Temple and Schur bounds for Ni₄ as a butterfly

All 4 sites are Ni²⁺ (s = 1). H = Σ J Sᵢ·Sⱼ over 5 bonds (model values, cm⁻¹):
J = 24 on 1–2
J = 11 on 1–4, 2–4
J = 10 on 1–3, 2–3
Bound E(S), the lowest energy of total spin S, and find the ground state's spin.

Bounds are rounded outwards (lower ones down, upper ones up), and the squared elements w and the terms of Schur's sum are rounded up. Errors and differences come from the printed numbers.

With S(…) summing spins, H is H₀ = 24 S₁·S₂ + 10 S(1,2)·S(3,4) plus V = S₁·S₄ + S₂·S₄. If S(1,2) and S(3,4) have spins a and b, H₀ has Kambe's levels ε = 7 a(a+1) − 5 b(b+1) + 5 S(S+1) − 48. Piece by piece,
  S₄·S(1,2) ≥ −1×(2 + 1) = −3
So V ≥ −3.

By Weyl, a sector's nth level is at least its nth ε − 3; ρ is this bound for n = 2. Its first Kambe state has ⟨H⟩ = η ≥ E, where each bond of V adds J × projection factors × the dot product of the groups it joins. V's squared elements w to other states follow from 6j symbols, and only nonzero ones are listed. Temple gives E ≥ η − Σw/(ρ − η) if η < ρ. The Schur complement gives E ≥ L if L < ρ and Σ w/(ε − 3 − L) ≤ η − L.

S = 1, 6 multiplets: (a, b) = (1, 2) at ε = −54, (0, 1) at −48, (1, 1) at −34, (2, 2) at −26, …
  η = −54 + 1×(1/2)×(1/2)×(−3) + 1×(1/2)×(1/2)×(−3) = −55.5, and ρ = −51.
  To (1, 1) at −34: w = (1 + 1)²×5/48 < 0.41667
  Temple: E ≥ −55.5 − 0.41667/4.5 ≥ −55.5926.
  Schur: L = −55.5225 works, as 0.41667/18.5225 ≤ 0.022496 ≤ 0.0225.

S = 0, 3 multiplets: (a, b) = (0, 0) at ε = −48, (1, 1) at −44, (2, 2) at −36.
  η = −48 + 0 + 0 = −48, and ρ = −47.
  Every w vanishes, so E = η.

S = 2, 6 multiplets: (a, b) = (0, 2) at ε = −48, (1, 2) at −34, (1, 1) at −14, (2, 2) at −6, …
  η = −48 + 0 + 0 = −48, and ρ = −37.
  Every w vanishes, so E = η.

Diagonalization certifies −55.5198625 ≤ E(1) ≤ −55.5198624. Errors from that upper end, relative to η − E ≈ −55.5 + 55.5198624 = 0.0198624, with Schur and Ritz keeping the lowest Kambe states exactly:
  Weyl: ≥ −57 (7452%)
  Temple: ≥ −55.5926 (366%)
  1 to 2 states: ≥ −55.5225 (13%), ≤ −55.5 (100%)
  3 states: ≥ −55.5198668 (0.022%), ≤ −55.519822 (0.20%)
  5 states: ≥ −55.5198625 (<0.01%), ≤ −55.5198624 (<0.01%)
Second-order perturbation theory, −55.5 − 0.41667/20 ≈ −55.52083, is too low by 4.9% of η − E.

For other spins Weyl gives E(3) ≥ −7 from (1, 2), E(4) ≥ 61 from (2, 2). So S = 1 is lowest, by between −48 + 55.5198624 = 7.5198624 and −48 + 55.5198625 = 7.5198625 cm⁻¹.